Ground-state conditions on ⟨X⟩ for the transverse-field Ising ferromagnet on a bond-depleted body-centred cubic lattice, J = (−0.6, −0.5, −1, −0.2), h = 2

Spins 1/2 with Pauli matrices X, Y, Z sit on an infinite body-centred cubic lattice with 1/8 of its bonds removed. Its 3D cell has four sites (A1, A2, B1, B2), and A2(1,0,0) is A2 shifted by (1,0,0) cells. Each cell's 14 bonds form four symmetry classes:
class 1, J₁ = −0.6: A1–A2, A1–A2(1,0,0), A1–A2(0,−1,0), A1–A2(1,−1,0) (making sheets)
class 2, J₂ = −0.5: B1–B2, B1–B2(0,−1,0) (making chains)
class 3, J₃ = −1: A1–B1(1,0,0), A1–B2(0,−1,−1), A2–B1(1,0,−1), A2–B2(−1,0,0) (making chains)
class 4, J₄ = −0.2: A1–B1, A1–B2(1,−1,−1), A2–B1(0,0,−1), A2–B2 (making chains)
H = Σ J ZᵢZⱼ − h Σ Xᵢ counts each bond once, with h = 2. Bound x(A), the mean of ⟨X⟩ over the A sites, from both sides, for every periodic state that has the least energy per site, e.

Bounds and ranges are rounded outwards (lower ends down, upper ends up). Widths and percentages come from the printed numbers.

Let z₁, z₂, z₃, z₄ be the means of ⟨ZZ⟩ over each class and x(A), x(B) those of ⟨X⟩ over each letter's sites. Then e = −0.6 z₁ − 0.25 z₂ − z₃ − 0.2 z₄ − x(A) − x(B). A ground state is stationary, ⟨[H, O]⟩ = 0 for any local O. It is also stable, ⟨P†[H, P]⟩ ≥ 0, as no local operator P can lower its energy (Bratteli–Kishimoto–Robinson). Both conditions are linear in the state, so they survive averaging over symmetries.

Call A1 site 0 and its neighbours A2, A2(1,0,0), A2(0,−1,0), A2(1,−1,0), B1(1,0,0), B2(0,−1,−1), B1, B2(1,−1,−1) sites 1 to 8. Then
  [H, Z₀]/2i = 2Y₀
  [H, Y₀]/2i = −2Z₀ + 0.6 X₀Z₁ + 0.6 X₀Z₂ + 0.6 X₀Z₃ + 0.6 X₀Z₄ + X₀Z₅ + X₀Z₆ + 0.2 X₀Z₇ + 0.2 X₀Z₈
For P = aZ₀ + ibY₀, stability reads a²(2x(A)) + 2ab(2) + b²(2x(A) + 2.4 z₁ + 2z₃ + 0.4 z₄) ≥ 0 for all real a and b. So x(A) > 0 and, since |⟨ZZ⟩| ≤ 1, the determinant gives 2x(A)² + 4.8 x(A) ≥ 2. That alone proves x(A) ≥ 0.362.
Stationarity of Y₀Z₁, with equivalent strings merged, is
  0.6 x(A) + 2⟨Y₀Y₁⟩ − 2z₁ + 0.6 ⟨X₀Z₁Z₂⟩ + 0.6 ⟨X₀Z₁Z₃⟩ + 0.6 ⟨X₀Z₁Z₄⟩ + ⟨X₀Z₁Z₅⟩ + ⟨X₀Z₁Z₆⟩ + 0.2 ⟨X₀Z₁Z₇⟩ + 0.2 ⟨X₀Z₁Z₈⟩ = 0.

Any state bounds e from above. These repeat a unit along the given cell vectors, perhaps with commuting or disjoint gates on top, so that interval arithmetic can evaluate them on the infinite lattice.
optimized unit | repeated by | e ≤
four unentangled spins | (1,0,0) (0,1,0) (0,0,1) | −2.5482
four spins with 14 commuting gates exp(−iθSᶻSᶻ), one a bond, in local axes | (1,0,0) (0,1,0) (0,0,1) | −2.5547
one 16-site cluster | (3,0,−1) (1,−1,0) (0,1,1) | −2.5524
one 16-site cluster joined by four 4-site gates | (3,0,−1) (1,−1,0) (0,1,1) | −2.5540

The matrix ⟨P†Q⟩ over any list of operators is positive semidefinite in every state. A ground state averaged over symmetries keeps its energy, so entries can be equated under translations and 8 point operations, and many vanish or coincide by spin symmetries and time reversal. Optimizing over the remaining entries, or moments, is a semidefinite program, whose dual certificate is verified in interval arithmetic. Lists are centred on A1 and B1, with 1 included, and reach is the sum of an operator's sites' distances from the centre, in bonds. This positivity uses X, Y, Z to reach 1 (27+21); H's own bond strings to reach 1 (8+6); other Pauli strings on bonds to reach 1 (64+48). Stability uses X, Y, Z to reach 1 (27+21); bond strings to reach 1 (72+54). The equations come from those short products O of two listed operators whose commutator needs no new moment. Each row minimizes and maximizes x(A), and also e where no trial energy is assumed.
row | constraints | moments | equations | x(A) | width, of the possible 2 | e | seconds for x(A)
1 | positivity, and e at most the unentangled state's | 163 | 0 | 0.315 to 0.678 | 18% | ≥ −2.5860 | 0.2
2 | positivity, and e at most the best trial state's | 163 | 0 | 0.332 to 0.663 | 17% | ≥ −2.5860 | 0.2
3 | positivity and stationarity, with no trial state | 163 | 6 | −0.980 to 0.980 | 98% | −2.5843 to 2.5843 | 0.2
4 | row 3, and stability for P on one site | 163 | 6 | 0.430 to 0.967 | 27% | −2.5843 to −2.0036 | 0.2
5 | row 3, and stability for sums of one-site operators | 238 | 24 | 0.432 to 0.930 | 25% | −2.5795 to −2.1105 | 0.3
6 | row 5, with bond strings in those sums | 1016 | 108 | 0.445 to 0.922 | 24% | −2.5662 to −2.1569 | 3
7 | row 6 without stationarity | 1016 | 0 | 0.444 to 0.931 | 24% | −2.5676 to −2.1452 | 2
8 | row 6, and e at most the best trial state's | 1016 | 108 | 0.445 to 0.505 | 3.0% | ≥ −2.5662 | 3
9 | row 8 with longer lists | 2300 | 108 | 0.446 to 0.478 | 1.6% | ≥ −2.5618 | 20

Row 9 takes X, Y, Z to reach 2 (105+87); H's own bond strings to reach 3 (56+44) for positivity. The trial energy alone (row 2) leaves a window of 0.331, stability and stationarity alone (row 6) leave 0.477, and together (row 8) they leave 0.06. With no wavefunction at all, the conditions prove e ≤ −2.1569, which is weaker than even the unentangled state.

The rows' certificates aren't printed. Row 9 gives the best lower bound on e, and a trial state the best upper one. So −2.5618 ≤ e ≤ −2.5547, which is 0.0065 to 0.0136 below the unentangled state's −2.5482. Quantum Monte Carlo on 1152 sites at temperature 1/10 gives an uncertified −2.5555 ± 0.0004.
The result is 0.446 ≤ x(A) ≤ 0.478, from row 9. The unentangled state has 0.433, which is ruled out, and the best trial state has 0.447. Row 8 also bounds other symmetry-averaged means:
mean | proved range
z₁ | 0.738 to 0.803
z₂ | 0.623 to 0.687
z₃ | 0.695 to 0.747
ZZ on A1–B2 (2 steps apart) | 0.671 to 0.740
ZZ on A1–A1(1,0,0) (2 steps apart) | 0.726 to 0.803

At other fields, row 6 needs no trial state to give:
h | x(A) | e | width of e's range, relative to its lower end
0.5 | 0.104 to 0.816 | −2.0815 to −0.7114 | 66%
1 | 0.212 to 0.852 | −2.1765 to −1.2032 | 45%
1.5 | 0.325 to 0.891 | −2.3369 to −1.6812 | 28%
2.5 | 0.574 to 0.944 | −2.8689 to −2.6354 | 8.1%
3 | 0.705 to 0.959 | −3.2421 to −3.1175 | 3.8%
4 | 0.902 to 0.975 | −4.1291 to −4.0916 | 0.91%